Finite-size gap criteria for a qutrit chain with a matrix-product ground state

On an infinite chain with the states |0⟩, |1⟩, |2⟩, Ω has amplitudes ⋯A(s₁)A(s₂)⋯, where
A(0) = [[1,1], [−1,−1]]
A(1) = [[1,1], [1,−1]]
A(2) = [[0,1], [1,1]]
In H = Σhᵢ, each h projects 2 adjacent sites on the kernel of their density matrix in Ω. Bound the bulk gap Δ.

All bounds are rounded outwards (lower ones down, upper ones up). The percentage width comes from the printed bounds, as does the factor after “at least”, which is rounded down.

The entries of A(s₁)A(s₂) give the 2-site states that occur in Ω:
(1,1): 2|01⟩ + |02⟩ + 2|11⟩ + |12⟩ − |20⟩ + |21⟩ + |22⟩
(1,2): 2|02⟩ + 2|12⟩ − |20⟩ − |21⟩ + |22⟩
(2,1): −2|01⟩ − |02⟩ + 2|10⟩ − |12⟩ + 2|21⟩ + |22⟩
(2,2): −2|02⟩ + 2|10⟩ + 2|11⟩ + 2|22⟩
They span 4 of 9 dimensions. Products of length 2 span all 2×2 matrices and 3 sites have exactly 4 zero-energy states. So on any longer stretch those differ only by their end indices, and Ω is the infinite chain's only one. The range of h is the orthogonal complement, spanned by these vectors:
|00⟩
|01⟩ + |10⟩ − |11⟩; |02⟩ − |10⟩ − |12⟩ + 2|20⟩ + 2|22⟩; 2|02⟩ + |10⟩ + |11⟩ − 2|12⟩ + |20⟩ − |21⟩; 2|12⟩ + 3|20⟩ + |21⟩

H² is H plus anticommutators, and only those of overlapping terms can be negative. Projectors obey {h₁,h₂} ≥ −c(h₁ + h₂), where c² is the largest eigenvalue x < 1 of h₁h₂. Its distinct blocks with such an x above 0:
On the 26 states connected to |001⟩ h₁ and h₂ have ranks 14 and 14; x = 0.354
So c ≤ 0.595: H² ≥ (1 − 2c)H has coefficient −0.19 and fails.

Finite-size criteria. Let εₘ be the least nonzero level of m consecutive terms. Here ε₅ ≥ 0.1947, so for weights wⱼ the translates of (Σwⱼhⱼ)² sum to at least ε₅(Σwⱼ)²H/5, by Cauchy–Schwarz. That sum counts the products of terms n apart with weight qₙ = Σwⱼwⱼ₊ₙ. Compared with q₁H², it lacks only products of commuting terms, which are ≥ 0, and h² = h bounds its excess.
Knabe's flat weights: w = (1, 1, 1, 1, 1), q = (5, 4, 3, 2, 1), so 4H² + H ≥ (5²/5)·0.1947H, which is empty unless ε₅ > 1/5.
Gosset and Mozgunov's j(m + 1 − j): w = (5, 8, 9, 8, 5), q = (259, 224, 154, 80, 25), so 224H² + 35H ≥ (35²/5)·0.1947H, and Δ ≥ 0.0567.

The transfer map E(X) = ΣA(s)XA(s)ᵀ is [[2,2,2,3], [0,−2,1,−1], [0,1,−2,−1], [3,1,1,3]] on X₁₁,X₁₂,X₂₁,X₂₂. From (x + 3)(x − 5)(x² + x − 1) = 0 its top eigenvalue is λ = 5, with left eigenvector L = [[2,1], [1,2]] and right R = [[14,−3], [−3,18]]. The next in modulus is −3, so the correlation length is 1.96.

One site has density matrix [[52,30,−11], [30,120,27], [−11,27,118]]/290. A single mode Σₓe^(ikx)(Oₓ − ⟨O⟩)Ω is orthogonal to Ω, so Δ is at most its energy f/S, where f and S are the Fourier sums over all x of ⟨O₀†HOₓ⟩ and of the connected Cₓ = ⟨O₀†Oₓ⟩. Cₓ and S come from unrounded values:
O | ⟨O⟩ | C₀, C₁, C₂ | f | k | S | Δ ≤
|0⟩⟨0| | 26/145 | 0.147, −0.0322, 78/21025 | 0.176 − 0.0499 cos k | π | 0.225 | 1.01
|0⟩⟨1| | 3/29 | 339/841, −0.0410, 0.0180 | 0.5653 + 0.01196 cos k | π | 0.5568 | 0.994
|0⟩⟨2| | −11/290 | 0.405, −0.0297, 0.00780 | 0.506 + 0.0282 cos k | π | 0.507 | 0.943
|1⟩⟨0| | 3/29 | 709/4205, −0.0410, 0.0180 | 0.1853 − 0.03646 cos k | π | 888/2755 | 0.689
|1⟩⟨1| | 12/29 | 204/841, −0.0112, 0.00367 | 0.2958 + 0.02331 cos k | π | 8/29 | 0.988
|1⟩⟨2| | 27/290 | 0.398, −0.0825, 0.0720 | 0.297 + 0.0407 cos k | π | 0.911 | 0.282
|2⟩⟨0| | −11/290 | 0.178, −0.0297, 0.00780 | 0.1970 − 0.02457 cos k | π | 0.2796 | 0.793
|2⟩⟨1| | 27/290 | 0.405, −0.0825, 0.0720 | 0.428 − 0.00115 cos k | π | 0.918 | 0.468
|2⟩⟨2| | 59/145 | 0.241, 0.0289, −0.0174 | 0.292 + 0.110 cos k | 2π/3 | 0.240 | 0.988
Optimizing a plane wave of one tensor B that replaces the A's on 1, 2, 3, 4, 5 sites (8, 24, 72, 216, 648 parameters, 2 s) gives Δ ≤ 0.0981, 0.09722, 0.09720, 0.09720, 0.09720 at k = π.

The lower bounds from each length follow, except Knabe's, which is never positive. A semidefinite program also finds a γ for which H² − γH splits into positive m-term pieces and positive distant products, so Δ ≥ γ.
m | largest matrix | εₘ ≥ | Gosset–Mozgunov | unknowns in the program | γ | seconds
2 | 26 | 0.4053 | none | 11 | fails (≈ −0.024) | 0.01
3 | 80 | 0.2984 | none | 254 | 0.0946 | 0.09
4 | 242 | 0.2348 | 0.0414 | 2927 | 0.09653 | 8
5 | 728 | 0.1947 | 0.0567 | – | not run | 0.4

So 0.09653 ≤ Δ ≤ 0.09720, a width of 0.69% of the upper bound. The level ε₅ exceeds Δ by a factor of at least 2.0.

Multiplying A(0) by t and rebuilding h gives these brackets, from γ on 3 terms and B on 4 sites:
t | correlation length | Δ
1/3 | 3.41 | 0.0112 to 0.0131
1/2 | 2.95 | 0.0260 to 0.0284
1 | 1.96 | 0.0946 to 0.0972
2 | 1.22 | 0.197 to 0.224
3 | 1.69 | 0.103 to 0.125